Casimir bounds for spins 1 on a square prism

All 8 sites have spin s = 1. H = Σ J Sᵢ·Sⱼ over 12 bonds:
J = 4 on 1–2, 2–3, 2–6, 5–6, 6–7
J = 2 on 1–5, 3–7
J = −1 on 1–4, 3–4, 4–8, 5–8, 7–8
Bound E₀, the lowest of its 6561 energies, by splitting H into solvable pieces.

Bounds are rounded outwards (lower ones down, upper ones up). Gaps, the slack and its shares come from the printed numbers.

If H is a sum of pieces, E₀ is at least the sum of their lowest eigenvalues. S(A) sums the spins on the sites A, so S(A)² = Σ s(s+1) + 2Σ Sᵢ·Sⱼ. Two such spins of sizes a and b, coupled to c (written a ⊗ b → c), have S(A)·S(B) = [c(c+1) − a(a+1) − b(b+1)]/2. Images are under the 4 symmetries generated by (1 3)(5 7) and (1 5)(2 6)(3 7)(4 8).

Minimizing each bond, E₀ ≥ −5×4×1×(1 + 1) − 5×1×1 − 2×2×1×(1 + 1) = −53. That would need S₂·S(1,3,6) = −3×2 = −6, below its minimum −4.

A star is a site with some of its neighbours. A linear program shares the couplings among stars:
  2 S₂·S(1,3,6) ≥ −2×1×(3 + 1) = −8; likewise S₆·S(2,5,7)
  S₁·S(2,5) ≥ −1×(2 + 1) = −3; likewise S₃·S(2,7), S₅·S(1,6) and S₇·S(3,6)
  S₂·S(1,3) ≥ −1×(2 + 1) = −3; likewise S₆·S(5,7)
  −S₁·S₄ ≥ −1×1 = −1; likewise S₃·S₄, S₅·S₈ and S₇·S₈
  −S₄·S₈ ≥ −1×1 = −1
Pairs in several pieces get their full J: 2 + 2×1 = 4 on 1–2; 2×1 = 2 on 1–5; 2×2 = 4 on 2–6 (and pairs equivalent by symmetry). So E₀ ≥ −2×8 − 4×3 − 2×3 − 4×1 − 1 = −39. Bicliques such as S(1,3)·S(2,4) gain nothing.

S(A)², S(B)² and S(A)·S(B) commute, so mixed pieces are solvable too, bonded or not:
  −0.25 S₄·S(1,3,5,6,7) + 0.0625 S(1,3,5,6,7)² is least at 1 ⊗ 2 → 3: −0.25×2 + 0.0625×6 = −0.125 [2 images]
  −0.125 S₁·S(3,6,7) + 0.0625 S(3,6,7)² is least at 1 ⊗ 1 → 2: −0.125×1 + 0.0625×2 = 0 [4 images]
  2 S₂·S(1,3,6) ≥ −2×1×(3 + 1) = −8; likewise S₆·S(2,5,7)
  −0.5 S₄·S(1,3,8) + 0.125 S(1,3,8)² is least at 1 ⊗ 2 → 3: −0.5×2 + 0.125×6 = −0.25 [2 images]
  0.75 S₁·S(2,5) + 0.0625 S(2,5)² is least at 1 ⊗ 2 → 1: 0.75×(−3) + 0.0625×6 = −1.875 [4 images]
  −0.25 S₁·S(4,6) + 0.0625 S(4,6)² is least at 1 ⊗ 2 → 3: −0.25×2 + 0.0625×6 = −0.125 [4 images]
  S₂·S(1,3) − 0.125 S(1,3)² is least at 1 ⊗ 2 → 1: (−3) − 0.125×6 = −3.75 [2 images]
Pairs in several pieces get their full J: 2 + 1 + 0.75 + 2×0.125 = 4 on 1–2; 0.25 + 2×0.125 − 2×0.125 − 0.25 = 0 on 1–3; −2×0.25 − 0.5 = −1 on 1–4; 2×0.75 + 4×0.125 = 2 on 1–5; 3×0.125 − 0.125 − 0.25 = 0 on 1–6; 2×0.125 − 2×0.125 = 0 on 1–7; 0.25 − 0.25 = 0 on 1–8; 2×2 = 4 on 2–6; 2×0.125 − 0.25 = 0 on 2–8; −2×0.5 = −1 on 4–8 (and pairs equivalent by symmetry). Subtract the squares' s(s+1) terms, 2.625×2 = 5.25. So E₀ ≥ −2×0.125 − 2×8 − 2×0.25 − 4×1.875 − 4×0.125 − 2×3.75 − 5.25 = −37.5.

Any state's mean energy bounds E₀ from above. A collinear state with 2, 5, 7, 8 down frustrates 4–8 and gives −5×4 − 2×2 − 4×1 + 1 = −27. In a coupled state Sᵢ acts as gᵢS(A) (projection theorem), with g = 1 at first. Joining A to B adds the energy K times the product S(A)·S(B), where K = Σ J gᵢgⱼ over the bonds between them:
  Align S(1,3,6) to 3: g = 1/3.
  Align S(2,5,7) to 3: g = 1/3.
  Align S(4,8) to 2: g = 1/2, inner bonds −1×1 = −1.
  S(1,3,6) with S(2,5,7), 3 ⊗ 3 → 0: product (0 − 12 − 12)/2 = −12, K = 5×4×(1/3)×(1/3) + 2×2×(1/3)×(1/3) = 8/3, energy −32.
So E₀ ≤ −1 − 32 = −33, with S = 2 carried by S(4,8).

method | certified E₀ | relative gap to −34.731
12 bonds | ≥ −53.000 | 53%
+ 32 stars | ≥ −39.000 | 12%
+ 6 bicliques | ≥ −39.000 | 12%
20 pieces as above | ≥ −37.500 | 8.0%
best mixed pieces found (<0.1 s) | ≥ −37.455 | 7.8%
SDP, ⟨O†O⟩ ≥ 0 for O linear in the spins (11 moments, <0.1 s) | ≥ −54.074 | 56%
SDP, O quadratic (135 moments, 0.1 s) | ≥ −34.984 | 0.73%
collinear | ≤ −27.000 | 22%
coupled | ≤ −33.000 | 5.0%
diagonalization (blocks ≤ 280, <0.1 s) | −34.732 to −34.731 | 0

Uncertified ⟨Sᵢ·Sⱼ⟩, averaged over images, in the ground state (coupled state in brackets): −1.377 (−1.333) on 1–2, 0.509 (0.000) on 1–4, −1.377 (−1.333) on 1–5, −1.149 (−1.333) on 2–6, 0.562 (1.000) on 4–8. The last split's slack, −34.731 + 37.5 = 2.769, divides among its pieces by how far their means in that state (from unrounded correlations) exceed their minima:
piece | mean | minimum | share with images
0.75 S₁·S(2,5) + 0.0625 S(2,5)² | −1.697 | −1.875 | 26%
S₂·S(1,3) − 0.125 S(1,3)² | −3.49 | −3.75 | 19%
−0.5 S₄·S(1,3,8) + 0.125 S(1,3,8)² | −0.01 | −0.25 | 17%
2 S₂·S(1,3,6) | −7.806 | −8 | 14%
−0.25 S₄·S(1,3,5,6,7) + 0.0625 S(1,3,5,6,7)² | 0.02 | −0.125 | 10%
−0.25 S₁·S(4,6) + 0.0625 S(4,6)² | −0.070 | −0.125 | 8%
−0.125 S₁·S(3,6,7) + 0.0625 S(3,6,7)² | 0.038 | 0 | 5%
Rounding makes the shares total 99%.

Diagonalization finds S = 2 for the ground state. It puts other total spins, led by 1, above −34.296, so at least 0.435 higher.